How a Zeeman field on C5 polarizes the rest of 2-borylthiophene

2-Borylthiophene, C₄H₅BS, is the planar ring S–C(BH₂)–CH–CH–CH, numbered 1 to 5 in that order, with B6 on C2. The ring atoms lie on a circle in the yz plane, with z pointing from its centre to S1 and numbers increasing from +z towards +y, and outside bonds are radial (120° angles within substituents). It has S1–C2 = 1.74, C2–C3 = 1.41, C3–C4 = 1.41, C4–C5 = 1.39, C5–S1 = 1.71, C2–B6 = 1.52, B–H = 1.19 and C–H = 1.09 Å. Ĥ is the Coulomb Hamiltonian of 6 π electrons (44 more are frozen) in 6 orbitals: π₁² π₂² π₃² of Hartree–Fock (RHF) in cc-pVDZ, and the 3 virtual π combinations closest to the STO-3G space. Its rounded integrals define a finite-basis problem, not the continuum one. Energies are in Eh, with totals counted from E(RHF) = −576.578 Eh. The Fock levels are π₁ −0.526 (31% on S1), π₂ −0.348 (53% on S1), π₃ −0.338 (38% on C2), π₄ 0.134 (40% on B6), π₅ 0.287 (31% on B6) and π₆ 0.378 (30% on C3). Percentages are uncertified weights of orbitals on atoms and, below, of vectors in excitations i → a of the RHF determinant (only the largest are listed).

ψ is the lowest of 175 ¹A′ states (in Cs), with energy E₀. Let O_b be the π spin S_z on atom b, in Löwdin-orthogonalized projections of the valence STO-3G functions. Adding −εO_a to Ĥ, where a is C5, changes ⟨O_b⟩ by εR_b to first order. Bound R_b, first when b is C4. Bounds are rounded outwards. Widths are taken from the printed bounds; other table entries, intermediate steps and diagnostics use unrounded values.

As an exception, the self-response's ratio to the uncoupled one comes from the printed numbers. Its range is rounded outwards.

R_b = 2⟨f|K⁻¹|g⟩, where K = Ĥ − E₀, and f and g are O_aψ and O_bψ, both triplets. An untimed diagonalization, then verified, supplies ψ and the gap in K ⪰ Δ for each symmetry in which f has a part:
symmetry | states | lowest state | Δ | f consists of | ‖f‖ | ‖g‖ | ⟨f, g⟩
³A′ | 189 | 75% π₃ → π₄ | 0.167 | 30% π₃ → π₅ and 28% π₃ → π₄ | 0.4012 | 0.395 | −0.1056

For any x and y, with residuals r = f − Kx and s = g − Ky, J = ⟨f, y⟩ + ⟨x, s⟩ is off by ⟨r|K⁻¹|s⟩. As ‖2K⁻¹ − 1/Δ‖ ≤ 1/Δ, R_b lies in 2J + (⟨r, s⟩ ± ‖r‖‖s‖)/Δ (Barnsley–Robinson). With x = y = 0 this is (−0.1056 ± 0.4012×0.3950)/0.167 ≈ [−1.59, 0.32]. Taking x = f/ω, with f's mean excitation energy ω = 0.248, and y likewise, gives −0.8352 + (−0.01412 ± 0.1627×0.1357)/0.167 ≈ [−1.06, −0.78]. Later rows make J stationary in larger spaces: the span of O_cψ over all atoms c, or excitations of the determinant. Widths are relative to the uncertified R_b = −0.924.
x and y | dimension | ms | 2J | centre shift | ± | R_b | relative width | R_a
x = y = 0 | 0 | 1 | 0 | −0.632 | 0.949 | [−1.59, 0.32] | 207% | [0.00, 1.93]
x ∝ f, y ∝ g | 1 | 1 | −0.835 | −0.085 | 0.132 | [−1.06, −0.78] | 30% | [1.29, 1.62]
span of all O_cψ | 5 | 2 | −0.872 | −0.087 | 0.108 | [−1.07, −0.85] | 24% | [1.37, 1.64]
singles | 9 | 1 | −0.785 | −0.365 | 0.51 | [−1.67, −0.64] | 111% | [1.20, 2.37]
up to doubles | 54 | 2 | −0.795 | −0.355 | 0.415 | [−1.57, −0.73] | 91% | [1.29, 2.23]
up to triples | 135 | 2 | −0.9233 | −0.0055 | 0.0074 | [−0.937, −0.921] | 1.7% | [1.457, 1.478]
up to quadruples | 180 | 3 | −0.92434 | −0.00057 | 0.00082 | [−0.9258, −0.9240] | 0.19% | [1.4596, 1.4619]

The 5 vectors made from the correlated ψ give an interval 3.8 times narrower than the 54 excitations of the determinant.

For all atoms, beside the uncertified sum over uncoupled RHF orbitals:
b | bonds from C5 | ⟨f, g⟩ | uncoupled | x ∝ f, y ∝ g | span of all O_cψ | up to quadruples | first of all the trial spaces to fix the sign
C5 | 0 | 0.1609 | 0.408 | [1.29, 1.62] | [1.37, 1.64] | [1.4596, 1.4619] | x ∝ f, y ∝ g
S1 | 1 | −0.0336 | −0.084 | [−0.30, −0.11] | [−0.29, −0.12] | [−0.2073, −0.2053] | x ∝ f, y ∝ g
C4 | 1 | −0.1056 | −0.216 | [−1.06, −0.78] | [−1.07, −0.85] | [−0.9258, −0.9240] | x ∝ f, y ∝ g
C2 | 2 | −0.0285 | −0.080 | [−0.62, −0.30] | [−0.66, −0.41] | [−0.5060, −0.5037] | x ∝ f, y ∝ g
C3 | 2 | 0.0163 | 0.009 | [0.14, 0.50] | [0.23, 0.52] | [0.3469, 0.3495] | x ∝ f, y ∝ g
B6 | 3 | −0.0095 | −0.037 | [−0.21, −0.09] | [−0.212, −0.147] | [−0.1740, −0.1719] | x ∝ f, y ∝ g

Alternation of the sign with the number of bonds provably fails at C2. By the best bounds on R_a, the self-response is 3.57 to 3.59 times the uncoupled one.